Sharing out the kinetic energy in HeH₄⁵⁺ as a bow tie

Nucleus 1 (charge 2) is at (0,0,0); nuclei 2,3 (charge 1) are at height z = 1.5, 1.25 from the z axis, at azimuths 0° and 180°; nuclei 4,5 (charge 1) are at height z = −1.5, 1.25 from the z axis, at azimuths 0° and 180°. They are held fixed. An electron in ℝ³, at distances r₁, …, r₅ from them, has H = −½Δ − 2/r₁ − 1/r₂ − 1/r₃ − 1/r₄ − 1/r₅ in atomic units. How well do fragments of fewer than 5 nuclei bound its ground energy E from below?

Bounds are rounded outwards (lower ones down, upper ones up). Gaps, and the percentages of them closed, come from the printed bounds.

The point group D₂h makes the sites within {2–5} equivalent. The distances are
site | to 1 | to 2 | to 3 | to 4 | to 5
1 | 0 | 1.95 | 1.95 | 1.95 | 1.95
2 | 1.95 | 0 | 2.5 | 3 | 3.91

If H is an average of Hamiltonians with charges on fewer sites, E is at least the average of their ground energies, since H's ground state is a trial state for each of these fragments. If each fragment's weight is shared among its images under D₂h, it's enough to match the total charges 2 on {1} and 4 on {2–5}. Single atoms do best with charge 6 each and the weights 1/3 and 2/3, which gives E ≥ −18. For more sites, a search with linear programs picks weights, and charges in steps of 0.5. Pairs are certified in spheroidal coordinates, larger fragments by Birman–Schwinger.

With nearest-neighbour pairs:
−½Δ − 2/r₁ − 4/r₂ (sites 1.95 apart) ≥ −9.027, weight 1
Its images average to H, so E ≥ −9.027.

With all pairs:
−½Δ − 3/r₁ − 3/r₂ (sites 1.95 apart) ≥ −6.157, weight 2/3
−½Δ − 3/r₂ − 3/r₅ (sites 3.91 apart) ≥ −5.270, weight 1/3
The charges add up: (2/3)(3) = 2 on {1}; (2/3)(3) + (1/3)(6) = 4 on {2–5}. So E ≥ −(2/3)(6.157) − (1/3)(5.270) ≥ −5.862.

With triples:
−½Δ − 2/r₁ − 2/r₂ − 2/r₅ (sites 1.95, 1.95, 3.91 apart) ≥ −4.121, weight 1
Its images average to H, so E ≥ −4.121.

With quadruples:
−½Δ − 2/r₁ − 1/r₂ − 1.5/r₃ − 1.5/r₄ (sites 1.95, 1.95, 1.95, 2.5, 3, 3.91 apart) ≥ −4.086, weight 1
Its images average to H, so E ≥ −4.086.

All 5 nuclei together, with 17 Sturmian shells each, give −4.060 ≤ E ≤ −4.045 in 1.8 s. Gaps are measured from −4.045.
fragments | site sets tried | lower | gap/(−E) | previous gap closed | added time
atoms | 2 | −18 | 345% | – | –
nearest-neighbour pairs | 1 | −9.027 | 123% | 64% | 0.1 s
all pairs | 4 | −5.862 | 45% | 64% | 0.1 s
triples | 4 | −4.121 | 1.9% | 96% | 3.0 s
quadruples | 2 | −4.086 | 1.0% | 46% | 4.0 s
About 32% of the last gap is slack in the fragments' own floors, judging by uncertified energies.

By weight, the chosen pairs are 2.60 apart, against 2.66 over all 10 pairs. Searching again without one pair and its equivalents takes −5.862 to −8.513 for {1,2} and −5.942 for {2,5}. The pair bound lets each fragment choose its own state, with these uncertified moments:
state | ⟨−½Δ⟩ | ⟨1/r⟩ at 1 | ⟨1/r⟩ at 2–5
{1,2}, charges 3, 3 | 4.10 | 1.71 | 1.71
{2,5}, charges 3, 3 | 4.49 | – | 1.63
all 5 | 2.0 | 1.99 | 0.516
On average they pay 4.23 of kinetic energy for 10.1 of attraction, where the real state pays 2.0 for 6.0.

The nuclei repel by at least 6.075, so the −5.862 from all pairs, unlike the atoms' bound, puts this geometry above −2, the energy of He⁺ and 4 distant bare nuclei.